Choosing N-representability conditions beyond P, Q and G: one Ge–Ge σ bond and two Ge–H σ bonds of digermane with its Ge1–Ge2 bond stretched to 3.05 Å

Digermane (Ge₂H₆, SMILES [GeH3][GeH3], with its heavy atoms numbered from the left), with its Ge1–Ge2 bond stretched from 2.36 to 3.05 Å. Bond lengths in Å: Ge1–H3, Ge1–H4 1.50. We keep 6 electrons in 6 delocalized RHF/def2-SVP orbitals, named by their main parts, and freeze the other 64. Filled in the mean field: 1 = σ(Ge1–H3) + σ(Ge1–H4) + σ(Ge1–Ge2), 2 = σ(Ge1–H3) − σ(Ge1–H4), 3 = σ(Ge1–Ge2). Empty: 4 = σ*(Ge1–Ge2), 5 = σ*(Ge1–H3) − σ*(Ge1–H4), 6 = σ*(Ge1–H3) + σ*(Ge1–H4).

H = Σ h_pq E_pq + ½ Σ (pq|rs)(E_pq E_rs − δ_qr E_ps), where E_pq = a_p†a_q + b_p†b_q, and a and b annihilate up and down electrons. Our bounds are for this finite model, defined by these rounded integrals, with h_pq = h_qp, (pq|rs) = (qp|rs) = (rs|pq) and all others zero. Repulsion integrals under 12 were replaced by their mean field. All energies are in millihartree.
h11 = −2230, h22 = −2024, h33 = −1697, h44 = −1441, h55 = −1468, h66 = −1521, h13 = 53, h14 = −85, h16 = −89, h25 = 19, h34 = −248, h36 = −6, h46 = −66
(11|11) = 419, (11|22) = 400, (11|33) = 266, (11|44) = 261, (11|55) = 357, (11|66) = 402, (22|22) = 411, (22|33) = 244, (22|44) = 238, (22|55) = 365, (22|66) = 392, (33|33) = 352, (33|44) = 318, (33|55) = 265, (33|66) = 249, (44|44) = 313, (44|55) = 257, (44|66) = 244, (55|55) = 367, (55|66) = 354, (66|66) = 415
(12|12) = 139, (13|13) = 39, (14|14) = 26, (15|15) = 41, (16|16) = 64, (23|23) = 18, (25|25) = 68, (26|26) = 70, (34|34) = 78, (35|35) = 22, (36|36) = 16, (45|45) = 21, (46|46) = 15, (56|56) = 70
(11|13) = −39, (11|14) = 13, (11|16) = 19, (11|25) = −27, (11|34) = 69, (11|46) = 24, (22|13) = −48, (22|16) = −18, (22|25) = −41, (22|34) = 65, (22|36) = 17, (22|46) = 24, (33|13) = 41, (33|14) = 22, (33|16) = 16, (33|25) = 23, (44|13) = 34, (44|14) = 24, (44|16) = 24, (44|25) = 26, (55|13) = −19, (55|14) = 17, (55|34) = 65, (55|46) = 16, (66|13) = −49, (66|25) = −45, (66|34) = 67, (66|46) = 20
(12|15) = −30, (12|23) = −40, (12|24) = −14, (12|26) = −75, (12|35) = 41, (12|45) = 38, (12|56) = 86, (13|14) = 20, (13|25) = 31, (13|34) = −15, (14|16) = 15, (14|25) = 24, (14|34) = 18, (15|23) = 20, (15|24) = 17, (15|26) = 41, (15|56) = −36, (16|25) = 41, (16|36) = −21, (23|26) = 27, (23|56) = −31, (24|26) = 15, (24|56) = −15, (25|36) = −21, (25|46) = −13, (26|35) = −27, (26|45) = −20, (26|56) = −61, (35|45) = 20, (35|56) = 25, (36|46) = 12, (45|56) = 21

How cheaply can we bound the energy E of the lowest singlet to within 0.4? The variational 2-RDM (two-electron reduced density matrix) lower bound, or bootstrap, is a semidefinite program. Its unknowns are the one- and two-body moments (expectation values), and it minimizes ⟨H⟩ under conditions that the true state meets. The moments that it finds, the minimizer, need not be those of any state. They can be taken real, and averaged over spin rotations and the changes of orbitals' signs that leave H unchanged. We start with the sum rules ⟨N⟩ = 6, ⟨E_pq N⟩ = 6⟨E_pq⟩ and ⟨S²⟩ = 0, and with ⟨O†O⟩ ≥ 0 for every O that removes two electrons (the P condition), adds two (Q) or moves one (G). At each step we try further conditions, going on to larger ones, up to a limit, if none gains much. We shortlist them by their results, and from that list keep the cheapest that meets the target, or else the cheapest that gains at least two thirds as much as the best.

For orbital 1, say, α1 = a1†a1, β1 = b1†b1, α1′ = 1 − α1, n1 = E11, m1 = 2 − n1, S1 is its spin, and z1, s1 and d1 project on zero, single and double occupation. A configuration lists the number of electrons in each orbital. The upper bound comes from a trial state, here the lowest singlet eigenvector, at −7509.808. Its main configurations, with their weights rounded down, are 222000 95.4%, 220200 2.2%, 112011 0.49%, 202020 0.37%, 202002 0.31%, 211011 0.21%. Numbers are computed in floating point unless they are called proved. Proved bounds are rounded outwards. Unproved energies and gains can be off by 1 in their last digit, as we round them so that they add up. Working uses the printed numbers, an expectation value given without working uses the unrounded moments, and a 0 may be a small number rounded.

Step 1. P, Q and G give −7515.356, which leaves a gap of 5.548. We show a few of the moments, rounded, in units of 10⁻⁴. We mostly pick ones that differ a lot from the trial state's, or that a test below depends on.
moment | meaning | trial state | minimizer
d4 | σ*(Ge1–Ge2) doubly occupied | 247 | 279
m2m3 | holes in orbital 2 times holes in σ(Ge1–Ge2) | 35 | 276
m2n4 | holes in orbital 2 times electrons in σ*(Ge1–Ge2) | 44 | 248
n4n6 | electrons in σ*(Ge1–Ge2) times electrons in orbital 6 | 21 | 209
S4·S5 | spin correlation of σ*(Ge1–Ge2) and orbital 5 | −12 | −20
E41E52 | electrons from orbital 1 to σ*(Ge1–Ge2) and from orbital 2 to orbital 5 | −518 | −1176
E62E53 | electrons from orbital 2 to orbital 6 and from σ(Ge1–Ge2) to orbital 5 | 629 | 1127
Against the trial state, the minimizer changes the terms of H that move no electrons by +5.78. Among the others, it saves most on moving two electrons from orbitals 1 and 2 to σ*(Ge1–Ge2) and orbital 5 (−3.27), then two electrons from orbital 2 and σ(Ge1–Ge2) to orbitals 5 and 6 (−3.09), then a pair from orbital 1 to orbital 6 (−2.28).
With K = n4 + n5 + n6 electrons excited, ⟨K(K − 1)⟩/⟨K⟩ would be 1 for double excitations alone. It is 1.05 in the trial state and 2.19 in the minimizer, whose excitations come in larger bunches.

Erdahl's T1 condition is ⟨O†O + OO†⟩ ≥ 0 for any sum O of products of three annihilators. The three-body terms cancel. T2 is like T1, but for products of a creator followed by two annihilators. The negative eigenvalues of the whole T1 matrix, over spin orbitals, add up to −2348 in those units, with most weight on products of the orbitals 345 (9%), 126 (8%), 234 (5%) and 346 (5%). Those of T2 add up to −12095, led by 2†34 (3%), 6†25 (2%), 3†14 (2%) and 4†35 (2%).

To find the numbered tests, we scan thousands of simple inequalities at the minimizer, and pick a few that it breaks, favouring short ones with a large estimated gain.

(1) W = 2 S4·S5 + S1·S4 vanishes unless σ*(Ge1–Ge2) has an unpaired electron. If only orbital 5 has one too, W ≥ −3/2, and if only 1 has, W ≥ −¾. If both have, W is ¾ in the quartet and −¾ ± ½√3 in the doublets. So, rounding down, W ≥ −(13/8) s4.
⟨(13/8) s4 + 2 S4·S5 + S1·S4⟩ = (13/8)(15) + 2(−20) + (−8) ≈ −23.6, which is impossible. The trial state gives 18.5.

(2) An odd number of electrons in orbital 5 leaves a net spin. With Y = n5 − 1 and T = 2 S4 + S5, Y + 2Tz is odd, so its square is at least 1, and averaging over rotations gives 3Y² + 4T² ≥ 3.
⟨Y²⟩ = ⟨1 − n5 + 2 d5⟩ = 10000 − 237 + 2(84) = 9931
⟨T²⟩ = ⟨3 s4 + ¾ s5 + 4 S4·S5⟩ = 3(15) + ¾(70) + 4(−20) = 17.5
⟨3Y² + 4T² − 3⟩ = 3(9931) + 4(17.5) − 30000 = −137, which is impossible. The trial state gives 145.

(3) This tests the amplitude for moving two electrons from orbitals 1 and 2 to σ*(Ge1–Ge2) and orbital 5 with the T2 operators u = b4†b1a4, v = b4†b2a5 and w = a2†a4a5, writing (u,v) for ⟨u†v + vu†⟩.
(u,u) = ⟨β1α4β4′ + β1′α4′β4⟩ = ⟨½ n4 − d4 − ⅔ S1·S4⟩ = ½(573) − 279 − ⅔(−8) ≈ 12.8
(v,v) = ⟨β2β4′α5 + β2′β4α5′⟩ = ⟨½ n5 + ¼ m2n4 − ¼ m2n5 − ¼ n4n5 − ⅓ S2·S4 − ⅓ S2·S5 + ⅓ S4·S5⟩ = ½(237) + ¼(248) − ¼(405) − ¼(215) − ⅓(5) − ⅓(3) + ⅓(−20) ≈ 16.2
(w,w) = ⟨α2′α4α5 + α2α4′α5′⟩ = ⟨1 − ½ m2 − ½ n4 − ½ n5 + ¼ m2n4 + ¼ m2n5 + ¼ n4n5 − ⅓ S2·S4 − ⅓ S2·S5 + ⅓ S4·S5⟩ = 10000 − ½(290) − ½(573) − ½(237) + ¼(248) + ¼(405) + ¼(215) − ⅓(5) − ⅓(3) + ⅓(−20) ≈ 9658
(u,v) = ⟨a5†b2†b1a4⟩ = ⟨⅓ E21E54 + ⅙ E51E24⟩ = ⅓(−92) + ⅙(40) = −24
(u,w) = ⟨−a5†b4†b1a2⟩ = ⟨−⅓ E41E52 − ⅙ E51E42⟩ = −⅓(−1176) − ⅙(−297) = 441.5
(v,w) = ⟨a4†b4†b2a2⟩ = ⟨½ E42²⟩ = ½(543) = 271.5
For O = 16u + 12v − w, (O,O) = 256(12.8) + 144(16.2) + 9658 + 384(−24) − 32(441.5) − 24(271.5) ≈ −14592, which is impossible. The trial state gives 6428. Mixing in 14592/21020 ≈ 69% of the trial state would repair it, so alone it can close at most that much of the gap.

Three sets in braces give the orbitals for each of O's three factors. Doublet or quartet limits O to that spin. We can ask that a few orbitals have a positive reduced density matrix, with only the electron numbers and spins that the other orbitals can complete. Its higher moments are new unknowns, shared with any other condition on those orbitals.
A condition's cost is its number of Lagrange multipliers: one for an equation or inequality, and r(r + 1)/2 for each spin block with r rows, which makes 2034 for P, Q and G. Its least eigenvalue is that of its matrix at the current minimizer, in the moments' units, with a row for each distinct product of operators. Its gain is the rise in the bound when we add it and solve again. A density matrix has a row for each allowed state. Higher moments are chosen to make the least eigenvalue as large as possible, even where kept conditions share them.
To search for good orbitals for a type of condition, we estimate the gains of many choices, solve with up to three of the most promising, and list the best. Other candidates may just take the orbitals of a numbered test. In all we solve with 10 conditions, and list 6.
condition | cost | least eigenvalue | gain
(3) alone | 1 | – | 0.492
(2) for every choice of orbitals | 30 | – | 0.073
T2 on {2,5}†{4}{3,4,6} | 65 | −28 | 0.220
density matrix of {1,4,5} | 105 | −0.54 | 0.102
quartet T1 | 210 | −21 | 0.595
doublet T1 on {2}{3,5,6}{1,3,4,5,6} | 231 | −43 | 0.927
We keep doublet T1 on {2}{3,5,6}{1,3,4,5,6}, and the gap falls to 4.621.

Step 2.
moment | meaning | trial state | minimizer
d4 | σ*(Ge1–Ge2) doubly occupied | 247 | 279
m1n6 | holes in orbital 1 times electrons in orbital 6 | 151 | 315
m2m3 | holes in orbital 2 times holes in σ(Ge1–Ge2) | 35 | 252
m2n4 | holes in orbital 2 times electrons in σ*(Ge1–Ge2) | 44 | 289
E61² | a pair from orbital 1 to orbital 6 | −856 | −1292
⟨K(K − 1)⟩/⟨K⟩ is 2.07, against 1.05 in the trial state.

The negative eigenvalues of T1 add up to −1802, led by 345 (10%), 234 (8%), 126 (8%) and 156 (8%). Those of T2 add up to −9368, led by 3†24 (3%), 2†16 (3%), 2†34 (3%) and 4†36 (2%).

(4) This tests the amplitude for moving two electrons from σ(Ge1–Ge2) and orbital 5 to orbitals 2 and 6 with the T1 operators u = a1a2b6 and v = a1a3b5.
(u,u) = ⟨α1α2β6 + α1′α2′β6′⟩ = ⟨½ n6 + ¼ m1m2 − ¼ m1n6 − ¼ m2n6 + ⅓ S1·S2 − ⅓ S1·S6 − ⅓ S2·S6⟩ = ½(234) + ¼(210) − ¼(315) − ¼(320) + ⅓(−39) − ⅓(−3) − ⅓(−14) ≈ 3.4
(v,v) = ⟨α1α3β5 + α1′α3′β5′⟩ = ⟨½ n5 + ¼ m1m3 − ¼ m1n5 − ¼ m3n5 + ⅓ S1·S3 − ⅓ S1·S5 − ⅓ S3·S5⟩ = ½(229) + ¼(180) − ¼(229) − ¼(212) + ⅓(−5) − ⅓(11) − ⅓(−12) ≈ 48
(u,v) = ⟨a2†b6†b5a3⟩ = ⟨⅓ E23E65 + ⅙ E63E25⟩ = ⅓(94) + ⅙(−10) ≈ 29.7
For O = 2u − v, (O,O) = 4(3.4) + 48 − 4(29.7) ≈ −57, which is impossible. The trial state gives 9.8. So alone it can close at most 57/66.8 ≈ 85% of the gap.

(5) This tests the amplitude for moving two electrons from orbital 2 and σ*(Ge1–Ge2) to orbitals 1 and 5 with the T2 operators u = b4†a2a4 and v = b4†a1a5.
(u,u) = ⟨α2α4β4′ + α2′α4′β4⟩ = ⟨½ n4 − d4 + ⅔ S2·S4⟩ = ½(574) − 279 + ⅔(−5) ≈ 4.7
(v,v) = ⟨α1β4′α5 + α1′β4α5′⟩ = ⟨½ n5 + ¼ m1n4 − ¼ m1n5 − ¼ n4n5 + ⅓ S1·S4 + ⅓ S1·S5 + ⅓ S4·S5⟩ = ½(229) + ¼(203) − ¼(229) − ¼(185) + ⅓(0) + ⅓(11) + ⅓(−19) ≈ 59
(u,v) = ⟨a1†a5†a4a2⟩ = ⟨⅙ E12E54 − ⅙ E52E14⟩ = ⅙(−124) − ⅙(95) = −36.5
For O = 2u + v, (O,O) = 4(4.7) + 59 + 4(−36.5) ≈ −68, which is impossible. The trial state gives 45.

(6) An odd number of electrons in orbitals 1, 2 and 6 leaves a net spin. With Y = m1 + m2 − n6 − 1 and T = S1 + S2 + S6, Y + 2Tz is odd, so 3Y² + 4T² ≥ 3.
⟨Y²⟩ = ⟨1 − m1 − m2 + 3 n6 + 2 z1 + 2 z2 + 2 d6 + 2 m1m2 − 2 m1n6 − 2 m2n6⟩ = 10000 − 203 − 294 + 3(234) + 2(78) + 2(99) + 2(93) + 2(210) − 2(315) − 2(320) = 9895
⟨T²⟩ = ⟨¾ s1 + ¾ s2 + ¾ s6 + 2 S1·S2 + 2 S1·S6 + 2 S2·S6⟩ = ¾(47) + ¾(95) + ¾(48) + 2(−39) + 2(−3) + 2(−14) = 30.5
⟨3Y² + 4T² − 3⟩ = 3(9895) + 4(30.5) − 30000 = −193, which is impossible. The trial state gives 232.

Braces limit O to some orbitals.
We solve with 29 conditions, and list 12. From a long list like this one we also drop some at random, but never the best of all.
condition | cost | least eigenvalue | gain
(4) alone | 1 | – | 0.127
(5) with any coefficients | 3 | −14 | 0.149
(4) with any coefficients | 3 | −12 | 0.131
quartet T1 on {1,2,3,4,5} | 55 | −18 | 0.389
T1 on {3}{2,5}{1,3,4} | 65 | −40 | 0.526
density matrix of {1,3,4} | 105 | −2.5 | 0.464
density matrix of {1,2,6} | 105 | −0.77 | 0.124
quartet T1 | 210 | −25 | 0.535
T2 on {1,3,4}†{4}{1,3,6} | 216 | −24 | 0.289
T1 on {1,3,4,6} | 220 | −31 | 0.512
quartet T2 on {1,3,4,5,6}†{1,5,6}{2,5,6} | 465 | −24 | 0.916
T1 on {1,2,4}{2,3,4}{2,3,4,5} | 551 | −47 | 1.436
We keep T1 on {1,2,4}{2,3,4}{2,3,4,5}, and the gap falls to 3.185.

Step 3.
moment | meaning | trial state | minimizer
m2n4 | holes in orbital 2 times electrons in σ*(Ge1–Ge2) | 44 | 163
n4n6 | electrons in σ*(Ge1–Ge2) times electrons in orbital 6 | 21 | 129
n5n6 | electrons in orbital 5 times electrons in orbital 6 | 77 | 173
E61² | a pair from orbital 1 to orbital 6 | −856 | −1163
E62E53 | electrons from orbital 2 to orbital 6 and from σ(Ge1–Ge2) to orbital 5 | 629 | 919
⟨K(K − 1)⟩/⟨K⟩ is 1.70, against 1.05 in the trial state.

The negative eigenvalues of T1 add up to −870, led by 346 (7%), 156 (7%), 126 (7%) and 345 (6%). Those of T2 add up to −4274, led by 2†16 (3%), 6†25 (3%), 4†34 (3%) and 3†16 (3%).

(7) An orbital that is empty or doubly occupied acts as a spin ½ (Anderson's pseudospin), which adding a pair flips. W = ¼[(n5 − 1)(n6 − 1) + (E56² + E65²)] is a product of the pseudospins of orbitals 5 and 6. It is ¼ or −¾ if neither is singly occupied, and otherwise 0. So W ≤ ¼(1 − s5).
⟨¼(1 − s5) − W⟩ = ⟨¼ n6 + ½ d5 − ¼ n5n6 − ½ E65²⟩ = ¼(226) + ½(63) − ¼(173) − ½(96) = −3.25, which is impossible. The trial state gives 7.9.

T2′ extends T2 by letting each of its two squares add its own single annihilators, on any of the same orbitals, to O.
We solve with 23 conditions, and list 10.
condition | cost | least eigenvalue | gain
density matrix of {5,6} | 15 | −1.8 | 0.016
quartet T1 on {1,2,3,5,6} | 55 | −8.1 | 0.107
T2′ on {4,6} | 81 | −12 | 0.035
density matrix of {3,4,6} | 105 | −2.5 | 0.257
quartet T1 | 210 | −9.9 | 0.150
quartet T2 on {1,3,4,5,6}†{1,5,6}{2,5,6} | 465 | −12 | 0.361
T1 on {1,5}{1,5,6}{2,3,4,5,6} | 583 | −24 | 0.486
T1 on {1,2,3,5,6} | 875 | −17 | 0.892
T1 on {2,5}{1,2,3,4,6}{1,3,4,5,6} | 1411 | −33 | 2.101
T2′ on {3,4,6}†{1,3,4}{3,4,6} | 1446 | −35 | 0.389
We keep T1 on {2,5}{1,2,3,4,6}{1,3,4,5,6}, and the gap falls to 1.084.

Step 4.
moment | meaning | trial state | minimizer
z1 | orbital 1 empty | 34 | 48
m2n4 | holes in orbital 2 times electrons in σ*(Ge1–Ge2) | 44 | 131
n4n6 | electrons in σ*(Ge1–Ge2) times electrons in orbital 6 | 21 | 94
S1·S3 | spin correlation of orbital 1 and σ(Ge1–Ge2) | −16 | −4
E41² | a pair from orbital 1 to σ*(Ge1–Ge2) | −414 | −706
Against the trial state, the minimizer changes the terms of H that move no electrons by +1.20. Among the others, it saves most on moving a pair from orbital 1 to σ*(Ge1–Ge2) (−0.76), then two electrons from orbital 2 and σ(Ge1–Ge2) to orbitals 5 and 6 (−0.41), then a pair from σ(Ge1–Ge2) to σ*(Ge1–Ge2) (−0.38).
⟨K(K − 1)⟩/⟨K⟩ is 1.39, against 1.05 in the trial state.

The negative eigenvalues of T1 add up to −151, led by 346 (14%), 134 (10%), 136 (9%) and 146 (9%). Those of T2 add up to −1023, led by 4†34 (4%), 3†16 (4%), 3†14 (3%) and 1†16 (3%).

(8) This tests the amplitude for moving an electron from orbital 1 to σ(Ge1–Ge2) with the T2 operators u = b1†a1a2, v = b3†a2a3, w = b1†a2a3 and x = b3†a1a2.
(u,u) = ⟨α1β1′α2 + α1′β1α2′⟩ = ⟨½ m1 − z1 + ⅔ S1·S2⟩ = 2
(v,v) = ⟨α2α3β3′ + α2′α3′β3⟩ = ⟨½ m3 − z3 + ⅔ S2·S3⟩ = 4
(w,w) = ⟨β1′α2α3 + β1α2′α3′⟩ = ⟨½ m1 − ¼ m1m2 − ¼ m1m3 + ¼ m2m3 + ⅓ S1·S2 + ⅓ S1·S3 + ⅓ S2·S3⟩ = 43
(x,x) = ⟨α1α2β3′ + α1′α2′β3⟩ = ⟨½ m3 + ¼ m1m2 − ¼ m1m3 − ¼ m2m3 + ⅓ S1·S2 + ⅓ S1·S3 + ⅓ S2·S3⟩ = 212
(u,v) = ⟨a1†b3†b1a3⟩ = ⟨−⅔ S1·S3⟩ = 3
(u,w) = ⟨−a3†a1β1′ + a3†a1α2′⟩ = ⟨−½ E31m1 + ⅙ E31m2 + ⅙ E32E21⟩ = 7
(u,x) = ⟨−b3†b1 + b3†b1α1′ + b3†b1α2′⟩ = ⟨−½ E31 + ½ E31m1 + ⅓ E31m2 − ⅙ E32E21⟩ = 37
(v,w) = ⟨−b3†b1 + b3†b1α2′ + b3†b1α3′⟩ = ⟨−½ E31 + ½ m3E31 + ⅓ E31m2 − ⅙ E32E21⟩ = 6
(v,x) = ⟨a3†a1α2′ − a3†a1β3′⟩ = ⟨−½ m3E31 + ⅙ E31m2 + ⅙ E32E21⟩ = 38
(w,x) = ⟨a3†b3†b1a1⟩ = ⟨½ E31²⟩ = 64
For O = 3u + 2v + w − x, (O,O) = 9(2) + 4(4) + 43 + 212 + 12(3) + 6(7) − 6(37) + 4(6) − 4(38) − 2(64) = −111, which is impossible. The trial state gives 74. So alone it can close at most 111/185 ≈ 60% of the gap.

Three-positivity is ⟨O†O⟩ ≥ 0 for every O with terms of degree one and three, with the three-body moments as new unknowns.
We solve with 15 conditions, and list 8.
condition | cost | least eigenvalue | gain
(8) alone | 1 | – | 0.051
quartet T1 | 210 | −2.8 | 0.016
doublet T1 on {1,3,5}{1,3,5}{2,4,6} | 378 | −6.5 | 0.121
T1 on {1,3,5}{1,3,5}{2,4,6} | 423 | −6.5 | 0.121
T2 on {1,2,3} | 423 | −9.5 | 0.063
density matrix of {1,3,4,6} | 860 | −0.72 | 0.515
T1 on {1,2,3,5,6} | 875 | −6.4 | 0.062
three-positivity on {1,3,6} | 1094 | −9.4 | 0.106
The last addition has cut the gain of T1 on {1,2,3,5,6} from 0.892 to 0.062. We keep the density matrix of {1,3,4,6}, and the gap falls to 0.569.

Step 5.
moment | meaning | trial state | minimizer
m2m3 | holes in orbital 2 times holes in σ(Ge1–Ge2) | 35 | 61
m2n4 | holes in orbital 2 times electrons in σ*(Ge1–Ge2) | 44 | 78
m2n5 | holes in orbital 2 times electrons in orbital 5 | 248 | 276
m3n5 | holes in σ(Ge1–Ge2) times electrons in orbital 5 | 40 | 61
E62E53 | electrons from orbital 2 to orbital 6 and from σ(Ge1–Ge2) to orbital 5 | 629 | 706

The negative eigenvalues of T1 add up to −39, led by 235 (21%), 125 (14%), 146 (12%) and 136 (11%). Those of T2 add up to −259, led by 5†25 (5%), 2†16 (3%), 2†25 (3%) and 6†25 (3%).

(9) This tests the amplitude for moving two electrons from orbitals 2 and 5 to orbitals 1 and 6 with the T1 operators u = a1a2b5, v = a2a3b5, w = a1a3b6 and x = b1a2a5.
(u,u) = ⟨α1α2β5 + α1′α2′β5′⟩ = ⟨½ n5 + ¼ m1m2 − ¼ m1n5 − ¼ m2n5 + ⅓ S1·S2 − ⅓ S1·S5 − ⅓ S2·S5⟩ = 5
(v,v) = ⟨α2α3β5 + α2′α3′β5′⟩ = ⟨½ n5 + ¼ m2m3 − ¼ m2n5 − ¼ m3n5 + ⅓ S2·S3 − ⅓ S2·S5 − ⅓ S3·S5⟩ = 21
(w,w) = ⟨α1α3β6 + α1′α3′β6′⟩ = ⟨½ n6 + ¼ m1m3 − ¼ m1n6 − ¼ m3n6 + ⅓ S1·S3 − ⅓ S1·S6 − ⅓ S3·S6⟩ = 48
(x,x) = ⟨β1α2α5 + β1′α2′α5′⟩ = ⟨½ n5 + ¼ m1m2 − ¼ m1n5 − ¼ m2n5 − ⅓ S1·S2 − ⅓ S1·S5 + ⅓ S2·S5⟩ = 38
(u,v) = ⟨a3†a1α2′ − a3†a1β5⟩ = ⟨⅙ E31m2 − ⅓ E31n5 + ⅙ E32E21 − ⅙ E51E35⟩ = −2
(u,w) = ⟨a3†b6†b5a2⟩ = ⟨⅓ E32E65 + ⅙ E62E35⟩ = 11
(u,x) = ⟨−a1†b5†b1a5⟩ = ⟨⅔ S1·S5⟩ = 1
(v,w) = ⟨a1†b6†b5a2⟩ = ⟨⅓ E12E65 + ⅙ E62E15⟩ = −30
(v,x) = ⟨a3†b5†b1a5⟩ = ⟨⅙ E31n5 + ⅓ E51E35⟩ = −4
(w,x) = 0
For O = 6u − 6v − 5w − x, (O,O) = 36(5) + 36(21) + 25(48) + 38 − 72(−2) − 60(11) − 12(1) + 60(−30) + 12(−4) + 10(0) = −202, which is impossible. The trial state gives 164. So alone it can close at most 202/366 ≈ 55% of the gap.

We solve with 24 conditions, and list 12.
condition | cost | least eigenvalue | gain
(9) alone | 1 | – | 0.010
T1 on {1,3}{2,3}{5,6} | 126 | −3.1 | 0.018
quartet T1 | 210 | −1.2 | 0.006
doublet T1 on {1,3,5}{1,3,5}{2,4,6} | 378 | −3.8 | 0.033
density matrix of {1,2,3,5} | 860 | −0.10 | 0.082
density matrices of {1,2,3,4} and {1,2,3,5} | 1720 | −0.10 | 0.126
T2 on {1,2,3}†{1,2,5}{1,2,3,6} | 2208 | −2.3 | 0.042
doublet T1 | 2485 | −5.3 | 0.118
all of T1 | 2695 | −5.3 | 0.118
T2′ on {1,2,3,5} | 2928 | −2.4 | 0.033
T2 on {1,2,3,4,5,6}†{1,2,3}{1,2,5,6} | 8745 | −3.5 | 0.073
all of T2 | 27531 | −6.6 | 0.535
We keep all of T2, and the gap falls to 0.034.

These five additions cost 30584, and meet the target. Leaving out each addition in turn would lose 0.000, 0.000, 0.000, 0.006 and 0.535. So T1 on {2,5}{1,2,3,4,6}{1,3,4,5,6}, the costliest that the target can spare, could now be dropped, which would save 1411 and leave a gap of 0.034. For comparison, P, Q and G would leave 0.602 with all of T1 at a cost of 2695, or 0.040 with all of T2′ at a cost of 30201.

For the conditions that we kept, the Lagrange multipliers write H as a constant plus terms with nonnegative expectation values (a sum-of-squares certificate, too long to print). Rounding them and the trial state, checking in exact arithmetic and rounding the result outwards proves −7509.843 ≤ E ≤ −7509.807.
Evaluating the certificate in the trial state shows where the remaining gap is, rounded so as to add up: 0.001 in P, 0.003 in Q, 0.003 in G, 0.002 in the density matrix of {1,3,4,6} and 0.025 in all of T2. The other conditions have under 0.001 each.